The Neumann gap of a polyomino of 14 squares

· A · · · · ·
· B C D E F G
H I J K · · ·
L M · N · · ·

With ∂ψ/∂n = 0 on the boundary of these 14 unit squares, the continuum −∇² has λ₁ = 0. Bound λ₂. Where is its eigenfunction steepest?

Bounds are rounded outwards (lower ones down, upper ones up). Widths come from the printed bounds.

Let m be the mean of ψ on a square. Over adjacent pairs, Σ(m − m′)² ≤ ∫|∇ψ|², and the variance within the squares is at most ∫|∇ψ|²/π². Adding the variances between and within them gives 1/λ₂ ≤ 1/a + 1/π², where a is the gap of the squares' graph Laplacian.

Dropping IJ, JK and LM leaves a tree. Join every pair of squares by its path. By Cauchy–Schwarz, 14/a is at most the largest total length of the paths through one link.

link | smaller side | sizes | each side's summed distances to it | total length
BC | ABHILM | 6, 8 | 9, 16 | 6×8 + 8×9 + 6×16 = 216
CD | DEFGKN | 6, 8 | 9, 16 | 6×8 + 8×9 + 6×16 = 216
BI | HILM | 4, 10 | 4, 25 | 4×10 + 10×4 + 4×25 = 180
DE | EFG | 3, 11 | 3, 27 | 3×11 + 11×3 + 3×27 = 147
EF | FG | 2, 12 | 1, 38 | 2×12 + 12×1 + 2×38 = 112
HI | HL | 2, 12 | 1, 36 | 2×12 + 12×1 + 2×36 = 108
DK | KN | 2, 12 | 1, 30 | 2×12 + 12×1 + 2×30 = 96
FG | G | 1, 13 | 0, 50 | 13 + 50 = 63
HL | L | 1, 13 | 0, 48 | 13 + 48 = 61
KN | N | 1, 13 | 0, 42 | 13 + 42 = 55
IM | M | 1, 13 | 0, 38 | 13 + 38 = 51
AB | A | 1, 13 | 0, 32 | 13 + 32 = 45
CJ | J | 1, 13 | 0, 30 | 13 + 30 = 43

So a ≥ 7/108 and λ₂ ≥ 0.0643. The full Laplacian has the diagonal (1, 3, 3, 3, 2, 2, 1, 2, 4, 3, 3, 2, 2, 1). With 0.159 taken off it, the pivots are 0.841, 1.65, 2.24, 2.39, 1.42, 1.14, −0.037, 1.84, 2.61, 2.14, 3.91, 1.16, 0.0096, 0.541. Only G's is negative, so a > 0.159 and λ₂ ≥ 0.156. From above, try a bilinear ψ with these corner values:

  ·  −6  −7   ·   ·   ·   ·   ·
  ·  −7  −5   0   7  15  21  23
−10  −8  −5  −1   5  15  21  23
−10  −9  −7  −1   0   ·   ·   ·
−10 −10  −9   0  −1   ·   ·   ·

Summed from A to N, ∫|∇ψ|² = (12 + 40 + 124 + 268 + 496 + 216 + 24 + 16 + 52 + 160 + 136 + 4 + 28 + 4)/6 = 790/3, ∫ψ² = (1410 + 1426 + 334 + 406 + 4216 + 11772 + 17436 + 3088 + 1918 + 520 + 82 + 3424 + 2770 + 10)/36 = 12203/9 and ∫ψ = −1/4. Without its mean, ψ gives λ₂ ≤ 0.195. On triangles of diameter h, Crouzeix–Raviart elements with Liu's correction, and conforming linear ones, give these lower and upper bounds:

h | edges | lower | upper | width/upper | time
1 | 96 | 0.168 | 0.195 | 14% | 10 ms
1/2 | 360 | 0.175 | 0.186 | 5.9% | 20 ms
1/4 | 1392 | 0.1784 | 0.1824 | 2.2% | 50 ms
1/8 | 5472 | 0.1796 | 0.1812 | 0.88% | 0.3 s (also bounding λ₃ to λ₆)

As the last mesh also gives λ₃ ≥ 0.478, the level is simple. An accurate trial state spends these percentages of its kinetic energy in each square, uncertified:

 · <1  ·  ·  ·  ·  ·
 ·  2 10 20 29 13  2
 1  5  9  7  ·  ·  ·
<1  2  · <1  ·  ·  ·

D, E and F take 62% of it, on 21% of the area.